A particle in a polyiamond of 17 triangles

·· ▲A ·· ▲B ·· ·· ··
▲C ▼D ▲E ▼F ▲G ·· ··
▼H ▲I ▼J ▲K ▼L ▲M ▼N
·· ▼O ▲P ▼Q ·· ·· ··

These equilateral triangles of side 1 are joined along their common edges. Bound the lowest eigenvalue λ₁ of the continuum −∇² with hard walls. Then enclose the next levels.

Bounds are rounded outwards (lower ones down, upper ones up), and the tabulated levels μ are rounded down. Gaps and ratios come from the printed bounds.

The area is 17√3/4, so Faber–Krahn gives λ₁ ≥ 2.468. Along the three lattice directions, chord lengths ℓ are at most (4, 3, 3) in I, J, K and L; (3, 3, 3) in E, F and G; (4, 3, 2) in H. Each chord costs at least π²/ℓ², |∇ψ|² is 2/3 of the three squared derivatives' sum, and no triangle, listed or not, has a smaller Σ1/ℓ² than the first, so λ₁ ≥ (2π²/3)(1/16 + 1/9 + 1/9) ≥ 1.873.

Crouzeix–Raviart functions are linear on each triangle and match only at edge midpoints. Their lowest level μ obeys μu = 16u − 4s, where s sums u over the other edges of an edge's two triangles. By Collatz–Wielandt, the largest s/u for any positive u on the 19 inner edges bounds μ from below:

edge | u | s | s/u ≤
AD | 32 | 37 + 68 = 105 | 3.282
BF | 34 | 70 + 44 = 114 | 3.353
CD | 37 | 32 + 24 + 68 = 124 | 3.352
CH | 24 | 37 + 42 = 79 | 3.292
DE | 68 | 32 + 37 + 70 + 89 = 228 | 3.353
EF | 70 | 34 + 68 + 89 + 44 = 235 | 3.358
EJ | 89 | 68 + 70 + 76 + 83 = 297 | 3.338
FG | 44 | 34 + 70 + 43 = 147 | 3.341
GL | 43 | 44 + 63 + 35 = 142 | 3.303
HI | 42 | 24 + 76 + 41 = 141 | 3.358
IJ | 76 | 89 + 42 + 41 + 83 = 255 | 3.356
IO | 41 | 42 + 76 + 19 = 137 | 3.342
JK | 83 | 89 + 76 + 63 + 50 = 278 | 3.350
KL | 63 | 43 + 83 + 50 + 35 = 211 | 3.350
KQ | 50 | 83 + 63 + 21 = 167 | 3.340
LM | 35 | 43 + 63 + 11 = 117 | 3.343
MN | 11 | 35 | 3.182
OP | 19 | 41 + 21 = 62 | 3.264
PQ | 21 | 50 + 19 = 69 | 3.286

So μ ≥ 16 − 4×47/14 = 18/7, from EF and HI. Liu's bound 1/λ₁ ≤ 1/μ + (0.1893h)² allows for what such functions miss on triangles of side h. With h = 1 it gives λ₁ ≥ 2.354. From above, take a continuous piecewise linear ψ with these values on the lattice with h = 1/2, where dots lie on the wall:

         ·       ·
       ·   ·   ·   ·
     ·   4   ·   5   ·
   ·   8  13  13   9   ·
 ·   7  16  20  17   9   ·   ·   ·
   ·  11  19  20  13   5   1   ·
     ·  11  15  11   ·   ·   ·
       ·   7   7   ·
         ·   ·   ·

With Σψ² = 3241 and Σψψ′ = 7876 over neighbouring pairs, λ₁ ≤ 32(9723 − 7876)/(9723 + 7876) ≤ 3.359. On finer meshes, the same two methods give:

h | edges | μ | lower | upper | gap/upper | time
1/2 | 89 | 2.904 | 2.830 | 3.352 | 16% | 10 ms
1/4 | 382 | 3.00818 | 2.988 | 3.161 | 5.5% | 20 ms
1/8 | 1580 | 3.0468 | 3.041 | 3.102 | 2.0% | 40 ms
1/16 | 6424 | 3.0615 | 3.060 | 3.083 | 0.75% | 0.5 s (also bounding λ₂ to λ₉)

The finest mesh also proves λ₂ ≥ ρ = 7.4. For a normalized trial state u of energy Λ < ρ and a field σ with div σ = −Λu, let η² = ∫|σ − ∇u|². Lehmann–Goerisch gives 1/λ₁ ≤ 1/Λ + ρη²/(Λ²(ρ − Λ)).

degree | triangles | η² | lower | upper Λ | gap/upper | time
2 | 68 | 0.0375 | 3.035 | 3.099 | 2.1% | 10 ms
4 | 68 | 0.0090 | 3.061 | 3.077 | 0.52% | 20 ms
2 | 136, graded | 0.0063 | 3.066 | 3.077 | 0.36% | 20 ms
4 | 204, graded | 4.35×10⁻⁵ | 3.071155 | 3.071230 | 0.0024% | 40 ms

With λ₆ ≥ 14.5 and five trial states of degree 4, the matrix form of the same bound gives:

level | Liu, h = 1/16 | lower | upper | upper over λ₁'s
2 | 7.400 | 7.42114 | 7.42127 | 2.42
3 | 7.584 | 7.61777 | 7.61827 | 2.48
4 | 12.39 | 12.4619 | 12.4641 | 4.06
5 | 13.83 | 13.8896 | 13.8950 | 4.52